Closed-form bounds for an acyclic C₁₂H₁₄ non-Kekulé diradical in the Hubbard model

The molecule is C₁₂H₁₄, with the SMILES [CH2]C=C(C([CH2])=C)C(C=C)=CC=C. Its 12 carbons, numbered in that order, have one π orbital each, and the 11 bonds are 1–2–3–4–5, 7–8–9, 10–11–12, 3–7, 4–6 and 7–10. The Hamiltonian is H = −t Σ hᵢⱼ + U Σ nᵢ↑nᵢ↓, where hᵢⱼ = Σσ (c†ᵢσ cⱼσ + h.c.) hops along a bond. Here t = 1 and U = 4, so energies are in units of t.

We bracket E₀, the lowest energy of this finite lattice model with 12 π electrons, from the bond graph and its spectrum. Working figures are rounded, while bounds come from interval arithmetic.

Bounds are rounded outwards (lower ones down, upper ones up), and working figures to the nearest. Gaps and percentages come from the printed bounds.

The graph is bipartite, with the seven atoms 1, 3, 5, 6, 8, 10 and 12 on one sublattice and five on the other, so by Lieb's theorem the ground state has spin 1. Its adjacency matrix A has two zero eigenvalues, and the others are ±x, where y = x² solves y⁵ − 11y⁴ + 42y³ − 69y² + 47y − 9 = 0. So x = 2.23436, 1.66094, 1.26839, 1.15590 and 0.55137. Dropping the repulsion gives E₀ ≥ −2Σx ≥ −13.742.

Langer and Mattis's bound splits H − 12 by spin, into two copies of Tσ + Σsᵢ(nᵢσ − ½), where Tσ is one spin's hopping and sᵢ = 2nᵢ,−σ − 1 = ±1 is conserved. With s the diagonal matrix of those signs, each is at least −½tr√(A² + 1 − (As + sA)). Changing sign on one sublattice reverses only the last term, so by concavity it can be dropped:
E₀ ≥ 12 − tr√(A² + 1) ≈ 12 − 2(2.4479 + 1.9387 + 1.6152 + 1.5284 + 1.1419) − 2×1 = −7.3442, and the certified bound is E₀ ≥ −7.345.

Counting closed walks avoids the eigenvalues. From tr A² = 22, Jensen's inequality gives E₀ ≥ 12 − 12√(11/6 + 1) ≥ −8.200. The graph has 11 bonds, 13 two-bond paths, 15 three-bond paths and three three-armed stars, so tr A⁴ = 2×11 + 4×13 = 74 and tr A⁶ = 2×11 + 12×13 + 6×15 + 12×3 = 304. The Gauss rule with these moments of y = x² has nodes at the roots of y² − 5y + 3, 0.6972 and 4.3028, with weights 8.2188 and 3.7812. It can only overestimate √(y + 1), whose fourth derivative is negative, so E₀ ≥ −7.415, which recovers 92% of the 0.855 that Jensen lost.

For upper bounds, let the two spins fill the negative levels of −A with opposite staggered potentials ±Δ. At Δ = 1.6, with ω = √(x² + Δ²), each eigenvalue ±x contributes −x²/ω to the hopping energy and Δ/ω to the total staggered moment.

x | eigenvalues | ω | x²/ω | Δ/ω
2.23436 | 2 | 2.7482 | 1.8166 | 0.5822
1.66094 | 2 | 2.3062 | 1.1962 | 0.6938
1.26839 | 2 | 2.0418 | 0.7879 | 0.7836
1.15590 | 2 | 1.9739 | 0.6769 | 0.8106
0.55137 | 2 | 1.6923 | 0.1796 | 0.9455
0.00000 | 2 | 1.6000 | 0.0000 | 1.0000

The hopping energy is −9.3144, and the moment per atom is m = 0.80262. Each atom's double occupancy is (1 − mᵢ²)/4, and uneven moments only lower the total, so this spin-density wave's repulsion is at most 12(1 − m²) ≈ 4.2696, and E₀ ≤ −5.044. A self-consistent unrestricted determinant reaches −5.107, with |n↑ − n↓| = 0.89 (5, 6), 0.88 (12), 0.87 (1, 9), 0.78 (10), 0.77 (2, 8), 0.76 (11), 0.70 (3), 0.69 (7) and 0.68 (4) on the atoms in brackets.

A product of singlets puts the two-electron ground state on 2–3, 4–6, 7–10, 8–9 and 11–12 (2 − √8 = −0.8284 each), and leaves one electron on each of atoms 1 and 5. The other six bonds average to zero, so E₀ ≤ −4.142.

With the unrestricted determinant, −7.345 ≤ E₀ ≤ −5.107, a gap of 44% of that state's binding energy from separate atoms. The ground state is also a trial state at any other U′, with energy E₀ + (U′ − 4)D, where D = Σ⟨nᵢ↑nᵢ↓⟩. Langer and Mattis's bound is −12.563 at U′ = 0.5 and −3.157 at U′ = 13, so (−3.157 + 5.107)/9 ≤ D ≤ (−5.107 + 12.563)/3.5. The mean double occupancy D/12 therefore lies between 0.018 and 0.178.